Free energy of the spin-1 Ising antiferromagnet in a field on the CdSO₄ net

The infinite CdSO₄ net has sites A and B in each cell (x,y,z). The bonds are A–A(0,1,0), A–B, A–B(0,0,−1), B–B(1,0,0) and their translates, where a bare letter means cell 0. Each site has a spin σ = +1, 0 or −1. The Boltzmann weight has a factor (3/4)^(σᵢσⱼ) for each bond and (4/3)^σᵢ for each site. Z sums these weights on a box of N sites with free boundaries. Bound p = lim (ln Z)/N, which is −βf per site.

Bounds are rounded outwards (lower ones down, upper ones up). Gaps and percentages come from the printed numbers, unless stated otherwise.

Give the states +, 0, − independent probabilities (7/18, 1/3, 5/18) on every site. By Gibbs–Bogoliubov, p is at least any state's entropy plus its mean log weight, here 1.0893 + (2/81) ln(3/4) + (1/9) ln(4/3), so p ≥ 1.1141.

Order the sites by z, then y, then x, then letter, and write the weight as a product of one factor W per site, which depends on that site and on a few earlier ones, its shield. Summing over the last site turns its W into a number R(shield), and so on backwards, so each site multiplies Z by between min R and max R. Moving a positive factor from some sites in one W to their translates in another leaves p unchanged, and can make R more even. Each site is numbered 0, and its shield 1, 2, … is the first k of its list.
A: A(0,−1,0), B(0,0,−1), B(−1,0,0), B(0,1,−1), B(0,2,−1), B(0,−1,0), A(1,−1,0), B(1,0,−1)
B: A, B(−1,0,0), B(0,−1,0), A(1,−1,0), B(1,0,−1), B(1,−1,0), B(1,1,−1), B(0,−2,0)

With nothing moved, only the sites that interact with site 0 matter.
A: W = (3/4)^(−σ₀ + σ₀σ₁ + σ₀σ₂), so R(+0) = R(0+) = 3 = 3.000, R(0−) = R(−0) = 1.7778 + 1 + 0.5625 ≈ 3.340, R(−−) = 2.370 + 1 + 0.422 = 3.792, and otherwise R = 3.083.
B: W = (3/4)^(−σ₀ + σ₀σ₁ + σ₀σ₂), so R(+0) = R(0+) = 3 = 3.000, R(0−) = R(−0) = 1.7778 + 1 + 0.5625 ≈ 3.340, R(−−) = 2.370 + 1 + 0.422 = 3.792, and otherwise R = 3.083.
Hence, rounding outwards, 3.000 × 3.000 ≤ e^(2p) ≤ 3.793 × 3.793, and 1.098 ≤ p ≤ 1.334.

At k = 2, move factors from 1 of A to 0 of A; 2 of A to 0 of B; 1 of B to 0 of A and 2 of B to 0 of B.
A: W = (3/4)^(−σ₀ + σ₀σ₁ + σ₀σ₂) · (24/25)^(2σ₀ − σ₁ − σ₂), so R(++) = 0.750 + 1.085 + 1.570 = 3.405, R(+0) = R(0+) = 0.960 + 1.042 + 1.130 = 3.132, R(+−) = R(00) = R(−+) = 1.229 + 1 + 0.814 = 3.043, R(0−) = R(−0) = 1.573 + 0.960 + 0.586 = 3.119, R(−−) = 2.013 + 0.922 + 0.422 = 3.357.
B: W = (3/4)^(−σ₀ + σ₀σ₁ + σ₀σ₂) · (24/25)^(2σ₀ − σ₁ − σ₂), so R(++) = 0.750 + 1.085 + 1.570 = 3.405, R(+0) = R(0+) = 0.960 + 1.042 + 1.130 = 3.132, R(+−) = R(00) = R(−+) = 1.229 + 1 + 0.814 = 3.043, R(0−) = R(−0) = 1.573 + 0.960 + 0.586 = 3.119, R(−−) = 2.013 + 0.922 + 0.422 = 3.357.
Hence, rounding outwards, 3.042 × 3.042 ≤ e^(2p) ≤ 3.405 × 3.405, and 1.112 ≤ p ≤ 1.226.

At k = 3, move factors from 2 of B to 0 of B; 1,2 of B to 0,3 of A; 1 of A to 0 of A; 2 of A to 0 of B and 1 of B to 0 of A.
A: W = (3/4)^(−σ₀ + σ₀σ₁ + σ₀σ₂) · (19/18)^(σ₀σ₃) · (23/24)^(σ₀ − σ₁ − σ₂) · (24/25)^σ₀. The 27 sums run from R(+−−) = 1.162 + 1 + 0.861 = 3.023 to R(++−) = 0.7118 + 1.0888 + 1.6657 ≈ 3.466.
B: W = (3/4)^(−σ₀ + σ₀σ₁ + σ₀σ₂) · (38/37)^(σ₀² − σ₂²) · (18/19)^(σ₁σ₂) · (23/24)^σ₀ · (25/24)^σ₁ · (25/26)^(σ₀ − σ₂). The 27 sums run from R(00+) = 1.262 + 1 + 0.836 = 3.098 to R(+++) = 0.7093 + 0.9993 + 1.4850 ≈ 3.194.
Hence, rounding outwards, 3.022 × 3.097 ≤ e^(2p) ≤ 3.467 × 3.194, and 1.118 ≤ p ≤ 1.203.

Next, arbitrary moved factors are optimized for each side separately, the lower one by a local search. The upper bound is then the Markov entropy decomposition, which replaces the entropy per site by that of a site given its shield. Gaps are relative to Δ = p − 1.0986, the gain over uniformly random states, which is 0.0526 at the midpoint of the best bounds.
k | shield states | p ≥ | p ≤ | gap/Δ | time
2 | 18 | 1.119 | 1.188 | 131% | 0.2 s
3 | 54 | 1.133 | 1.176 | 82% | 0.2 s
4 | 162 | 1.144 | 1.159 | 29% | 0.3 s
5 | 486 | 1.1487 | 1.1546 | 11% | 0.5 s
6 | 1,458 | 1.1487 | 1.1538 | 9.7% | 1 s
7 | 4,374 | 1.1489 | 1.1535 | 8.7% | 4 s
8 | 13,122 | 1.1492 | 1.1531 | 7.4% | 20 s

Adding B(0,1,−1) for A and A(1,−1,0) for B at k = 4 divides the gap by 2.9, while adding A(1,−1,0) for A and B(1,1,−1) for B at k = 7 removes 9.8% of it. The Bethe approximation, 1.1509, is not excluded by the bounds. At k = 5, the upper bound is 1.334 with nothing moved, 1.1875 with one-site factors, 1.1548 with pairs and 1.1546 with triples, as with all factors. Leaving one site that doesn't interact with site 0 out of a k = 5 shield raises the unrounded upper bound by these shares of Δ: for A, B(−1,0,0) 32%, B(0,1,−1) 31%, B(0,2,−1) 2.9%; for B, B(0,−1,0) 3.9%, A(1,−1,0) 4.4%, B(1,0,−1) 4.1%.

The local distribution that attains the k = 8 upper bound has, uncertified, ⟨σᵢσⱼ⟩ = −0.137 and ⟨σᵢ⟩ = 0.100, against 0.012 and 0.111 in the product state. With the weight (4/3)^(σᵢ) changed to w^(σᵢ), w = 40/33 gives p ≤ 1.1451 and w = 22/15 gives p ≤ 1.1642. As p is convex in ln w, with slope ⟨σᵢ⟩, chords to p ≥ 1.1492 prove 0.04 ≤ ⟨σᵢ⟩ ≤ 0.16, averaged over sites.